Weighted clusters for the transverse-field Ising antiferromagnet on the pendant-spin trillium lattice, J = (1, 1), h = 0.8

Spins 1/2 with Pauli matrices X, Y, Z sit on the infinite trillium lattice with one extra site hanging from every site. Its 3D cell has eight sites (A1 to A4, B1 to B4), and A2(0,0,−1) is A2 shifted by (0,0,−1) cells. Each cell's 16 bonds form two symmetry classes:
class 1, J₁ = 1: A1–A2, A1–A2(0,0,−1), A1–A3, A1–A3(0,1,0), A1–A4, A1–A4(1,0,0), A2–A3, A2–A3(1,0,0), A2–A4(1,0,1), A2–A4(1,−1,1), A3–A4(0,−1,0), A3–A4(0,−1,1) (making a connected net)
class 2, J₂ = 1: A1–B1, A2–B2, A3–B3, A4–B4 (to the pendant sites, making dimers)
H = Σ J ZᵢZⱼ − h Σ Xᵢ counts each bond once, with h = 0.8. Bound the ground-state energy per site, e.

Bounds are rounded outwards (lower ones down, upper ones up). Unless stated otherwise, gaps and percentages come from the printed numbers.

Let z₁, z₂ be the means of ⟨ZZ⟩ over each class and x(A), x(B) those of ⟨X⟩ over each letter's sites. Then e = 1.5 z₁ + 0.5 z₂ − 0.4 x(A) − 0.4 x(B). A site's X term anticommutes with its half of its bonds, of norm 3.5 at an A site and 0.5 at a B site. Their squares add, so e ≥ −(1/2)√(0.8² + 3.5²) − (1/2)√(0.8² + 0.5²) ≥ −2.2669.

Any state bounds e from above. These repeat a unit along the given cell vectors, perhaps with commuting or disjoint gates on top, so that interval arithmetic can evaluate them on the infinite lattice.
optimized unit | repeated by | e ≤
24 unentangled spins | (1,0,0) (0,1,0) (0,0,3) | −1.2344
16 spins with 32 commuting gates exp(−iθSᶻSᶻ), one a bond, in local axes | (1,0,0) (0,1,0) (0,0,2) | −1.2629
two 12-site clusters | (1,0,0) (0,1,0) (0,0,3) | −1.2734
two 12-site clusters joined by three 4-site gates | (1,0,0) (0,1,0) (0,0,3) | −1.2766

For Anderson's cluster bound, spread one cell's total couplings, 12 for z₁, 4 for z₂, −3.2 for x(A) and −3.2 for x(B), over the matching terms in a cluster, to make an operator W. Averaged over its symmetry copies, ⟨W⟩ = 8e in the ground state, so e ≥ λ/8 for its lowest eigenvalue λ. The weights can be tuned, and other terms added with weights that cancel over equivalent places, since neither changes that average. These are six of 44 clusters tried with tuned weights, each the best trade-off of bound and simplicity in its size range, except III, picked as a weaker contrast:
I, a class-1 triangle with two of its 15 neighbours: A1, A2, A3, B1, B3
II, a class-2 bond with four of its six neighbours: A1, B1, A2(0,0,−1), A4(1,0,0), A2, A3
III, a class-1 triangle with three of its 15 neighbours: A1, A2, A3, B1, B2, B3
IV, a class-1 bond with seven of its eleven neighbours: A1, A2, A3, A3(1,0,0), A3(0,1,0), A4, A4(1,−1,1), B1, B2
V, a class-1 triangle with seven of its 15 neighbours: A1, A2, A3, B2, A1(0,−1,0), A3(0,1,0), A4, A4(0,−1,0), B1, B3
VI, a class-1 bond with its eleven neighbours: A1, A2, A3, A4(1,0,0), A4(1,0,1), A1(0,0,1), A2(0,0,−1), A3(1,0,0), A3(0,1,0), A4, A4(1,−1,1), B1, B2

The table has certified lower bounds on e, with the number of free weights in brackets. The gap is from a row's best bound to the best trial state's energy, relative to that energy's magnitude, 1.2766.
cluster | sites | bonds by class | equal weights | tuned weights | added pair terms | added three-site terms | gap | seconds
I | 5 | 3+2 | −1.3748 | −1.3577 (2) | −1.3556 (7) | −1.3555 (18) | 6.2% | 0.1
II | 6 | 6+1 | −1.4032 | −1.3441 (4) | −1.3364 (11) | −1.3356 (24) | 4.6% | 0.3
III | 6 | 3+3 | −1.3555 | none free | none free | none free | 6.2% | <0.1
IV | 9 | 9+2 | −1.3930 | −1.3292 (7) | −1.3237 (27) | −1.3220 (102) | 3.6% | 7
V | 10 | 9+3 | −1.3798 | −1.3263 (9) | −1.3225 (40) | −1.3206 (150) | 3.4% | 31
VI | 13 | 15+2 | −1.4036 | −1.3215 (12) | −1.3069 (80) | not run | 2.4% | 55
On VI, tuned weights close 65% of the gap from −1.4036 and added pair terms 11%.

Number the sites of V from 1 to 10. Each row's terms share its weight evenly.
for | terms | equal weight | mean in a ground state of that W | tuned weight
z₁ | 1–2, 2–3 | 8/3 | −0.267 | 4.64
z₁ | 1–3 | 4/3 | −0.442 | 2.49
z₁ | 1–6, 3–5 | 8/3 | −0.386 | 1.78
z₁ | 1–7, 3–8 | 8/3 | −0.386 | 1.78
z₁ | 5–8, 6–7 | 8/3 | −0.184 | 1.31
z₂ | 1–9, 3–10 | 8/3 | −0.718 | 3.53
z₂ | 2–4 | 4/3 | −0.685 | 0.47
x(A) | 1, 3 | −32/35 | 0.418 | −2.79
x(A) | 2 | −16/35 | 0.604 | −0.41
x(A) | 5, 6 | −32/35 | 0.795 | 0
x(A) | 7, 8 | −32/35 | 0.795 | 0
x(B) | 4 | −16/15 | 0.725 | −0.34
x(B) | 9, 10 | −32/15 | 0.691 | −2.86
Equal weights let z₁ be −0.442 on 1–3 but −0.184 on the equivalent 5–8. Tuning gives these two terms the weights 2.5 and 0.66, and both means become −0.318 in a mixture of the tuned W's lowest states. With these rounded weights, interval Cholesky factorization proves W ≥ −10.6136, so e ≥ −1.3267. The table's −1.3263 comes from a separate certificate, with the weights tuned to seven decimals.

That optimum still tells apart operators that the lattice makes equivalent. Added terms equalize the sets (a), (b) and (c) in turn, each the best of up to four tried, using nine of the 31 further free weights.
set | added terms | mean just before its turn | weight
(a) | Y₁Y₂, Y₂Y₃ | 0.207 | 0.23
(a) | Y₁Y₃ | 0.167 | −0.32
(a) | Y₁Y₆, Y₃Y₅ | 0.169 | 0.04
(a) | Y₁Y₇, Y₃Y₈ | 0.169 | 0.03
(a) | Y₅Y₈, Y₆Y₇ | 0.549 | 0.02
(b) | Y₁Y₈, Y₃Y₇ | −0.022 | 0.11
(b) | Y₂Y₆, Y₂Y₅ | −0.121 | −0.11
(c) | Y₁Y₄, Y₃Y₄ | −0.030 | 0.11
(c) | Y₁Y₁₀, Y₃Y₉ | −0.024 | 0.32
(c) | Y₂Y₉, Y₂Y₁₀ | −0.063 | −0.15
(c) | Y₅Y₁₀, Y₆Y₉ | −0.068 | −0.13
(c) | Y₇Y₉, Y₈Y₁₀ | −0.068 | −0.15
The 13 earlier weights are now 4.06, 2.11, 2.12, 2.09, 1.62, 3.49, 0.51, −2.63, −0.41, −0.1, −0.06, −0.48, −2.72. With this rounding, W ≥ −10.5902, so e ≥ −1.3238, a gain of 0.0029. With unrounded weights, the three steps bring 32%, 27% and 41% of the gain. The table's −1.3225 comes from a separate certificate, with all 40 free weights tuned to seven decimals.

The best lower bound is the table's entry for VI with added pair terms, whose certificate isn't printed. So −1.3069 ≤ e ≤ −1.2766, which is 0.0422 to 0.0725 below the unentangled state's −1.2344. Diagonalizing 16 sites with periods (1,1,0) (1,0,1) (0,1,1) gives an uncertified −1.2086, which the upper bound rules out for the infinite lattice.
uncertified mean | optimum of cluster VI | best trial state | difference × coefficient in e
z₁ | −0.3157 | −0.3157 | 0.0000
z₂ | −0.6563 | −0.6705 | −0.0071
x(A) | 0.5273 | 0.4545 | 0.0291
x(B) | 0.7357 | 0.7149 | 0.0083
The last column adds up to 0.0303, which is cluster VI's gap.

Retuning cluster V, without added terms, at other values of h gives these bounds, beside its uncertified means:
h | e ≥ | z₁ | z₂ | x(A) | x(B)
0.2 | −1.0263 | −0.33 | −0.95 | 0.22 | 0.29
0.4 | −1.0977 | −0.33 | −0.85 | 0.39 | 0.51
0.6 | −1.2009 | −0.33 | −0.73 | 0.50 | 0.66
1 | −1.4673 | −0.31 | −0.54 | 0.64 | 0.83
1.2 | −1.6196 | −0.30 | −0.46 | 0.69 | 0.87
1.6 | −1.9468 | −0.28 | −0.36 | 0.77 | 0.93
Used as a trial state at another h, the original ground state has energy e + (−0.5 x(A) − 0.5 x(B))(h − 0.8), which can't be below that row's bound. Since e ≤ −1.2766, h = 1.6 gives 0.5 x(A) + 0.5 x(B) ≤ (−1.9468 + 1.2766)/(−0.8) ≤ 0.838 and h = 0.4 gives 0.5 x(A) + 0.5 x(B) ≥ (−1.0977 + 1.2766)/0.4 ≥ 0.447.